Spectral gap of a quantum graph with 13 vertices and 18 wires

The wires are AB, AI, AK, BC, BD, BF, CE, CF, DG, EK, HJ, IM of length 1; DH, EL, FI, GH, GJ, JK of length 2. The Hamiltonian is −d²/dx², with ψ continuous and outgoing slopes that add up to zero at each vertex, so λ₁ = 0. Bound the gap λ₂. How far does it fall when a wire is cut at its midpoint?

Bounds are rounded outwards (lower ones down, upper ones up). Percentages and ratios come from the printed bounds.

Cutting EL or IM disconnects the graph, so rearrangement compares it only with an interval of the same length 24 (Nicaise): λ₂ ≥ π²/576 ≥ 0.0171.

From above, take ψ linear on each wire, with A = −5, B = −3, C = −6, D = 6, E = −7, F = −6, G = 10, H = 11, I = −8, J = 9, K = −3, L = −10, M = −9.

wire | ℓ | ∫ψ′² | ∫ψ | ∫ψ²
AB | 1 | 4 | −4 | 49/3
AI | 1 | 9 | −13/2 | 43
AK | 1 | 4 | −4 | 49/3
BC | 1 | 9 | −9/2 | 21
BD | 1 | 81 | 3/2 | 9
BF | 1 | 9 | −9/2 | 21
CE | 1 | 1 | −13/2 | 127/3
CF | 1 | 0 | −6 | 36
DG | 1 | 16 | 8 | 196/3
DH | 2 | 25/2 | 17 | 446/3
EK | 1 | 16 | −5 | 79/3
EL | 2 | 9/2 | −17 | 146
FI | 2 | 2 | −14 | 296/3
GH | 2 | 1/2 | 21 | 662/3
GJ | 2 | 1/2 | 19 | 542/3
HJ | 1 | 4 | 10 | 301/3
IM | 1 | 1 | −17/2 | 217/3
JK | 2 | 72 | 6 | 42
all | 24 | 246 | 2 | 1306

With its mean removed, λ₂ ≤ 246/(1306 − 2²/24) = 1476/7835 ≤ 0.1884.

On all such functions, ∫ψ′² − 0.18∫ψ² has the diagonal (2.82, 3.76, 2.82, 2.26, 2.26, 2.26, 1.7, 1.7, 2.26, 1.7, 2.26, 0.38, 0.94) and the off-diagonals −1.03 for ℓ = 1 and −0.56 for ℓ = 2. Of its pivots 2.82, 3.38, 2.51, 1.91, 1.83, 0.918, 1.05, 0.722, 0.789, −3.29, 1.83, 0.133, 0.105, one is negative, so these functions' gap exceeds 0.18. The rest of a general ψ vanishes at the vertices, adds its energy without a cross term, and costs at least π²/4. By Cauchy–Schwarz, 1/λ₂ ≤ 1/0.18 + 4/π², so λ₂ ≥ 0.1677. Dividing the wires into equal elements, the same two arguments give:

length | nodes | lower | upper | width/upper | time
1 | 19 | 0.1790 | 0.1824 | 1.9% | 2 ms
1/2 | 43 | 0.17947 | 0.18030 | 0.46% | 2 ms
1/4 | 91 | 0.17958 | 0.17980 | 0.12% | 6 ms
1/8 | 187 | 0.179613 | 0.179665 | 0.029% | 20 ms

On a wire of length ℓ, a solution of energy k² is fixed by its end values, which allows an exact count. The number of levels below k² is Σ⌊kℓ/π⌋ plus the number of negative Gaussian pivots of the vertex matrix with diagonal Σ cot kℓ and off-diagonals −1/sin kℓ.

Here every kℓ is below π, so only the pivots count.

k | pivots, A to M | count
0.42381 | 6.65, 7.98, 5.91, 4.48, 4.29, 2.14, 2.44, 1.58, 1.66, −10.1, 4.02, 0.254, 0.00033 | 1
0.42382 | 6.65, 7.98, 5.91, 4.48, 4.29, 2.14, 2.44, 1.58, 1.66, −10.1, 4.02, 0.254, −3.2×10⁻⁵ | 2

The count alone gives 0.1796149 ≤ λ₂ ≤ 0.1796234, and its lower bound is 11 times the first one.

A cut only removes a constraint, so it cannot raise λ₂. The same count is repeated for each wire that lies on a loop.

cut | trial ψ at its vertices | new λ₂ ≥ | new λ₂ ≤ | change of midpoint
JK | 9, −3 | 0.089295 | 0.089296 | −50%
BD | −3, 6 | 0.059299 | 0.059300 | −67%
DH | 6, 11 | 0.16054 | 0.16055 | −11%
DG | 6, 10 | 0.13670 | 0.13671 | −24%
EK | −7, −3 | 0.13357 | 0.13358 | −26%
AI | −5, −8 | 0.13753 | 0.13754 | −23%
BC | −3, −6 | 0.16615 | 0.16616 | −7.5%
BF | −3, −6 | 0.16406 | 0.16407 | −8.7%
AB | −5, −3 | 0.16830 | 0.16831 | −6.3%
AK | −5, −3 | 0.15960 | 0.15961 | −11%
FI | −6, −8 | 0.17447 | 0.17448 | −2.9%
HJ | 11, 9 | 0.16663 | 0.16664 | −7.2%
CE | −6, −7 | 0.16168 | 0.16169 | −10%
GH | 10, 11 | 0.17930 | 0.17931 | −0.17%
GJ | 10, 9 | 0.17792 | 0.17793 | −0.94%
CF | −6, −6 | 0.17946 | 0.17947 | −0.09%

Among these, the largest fall is 67%, for BD.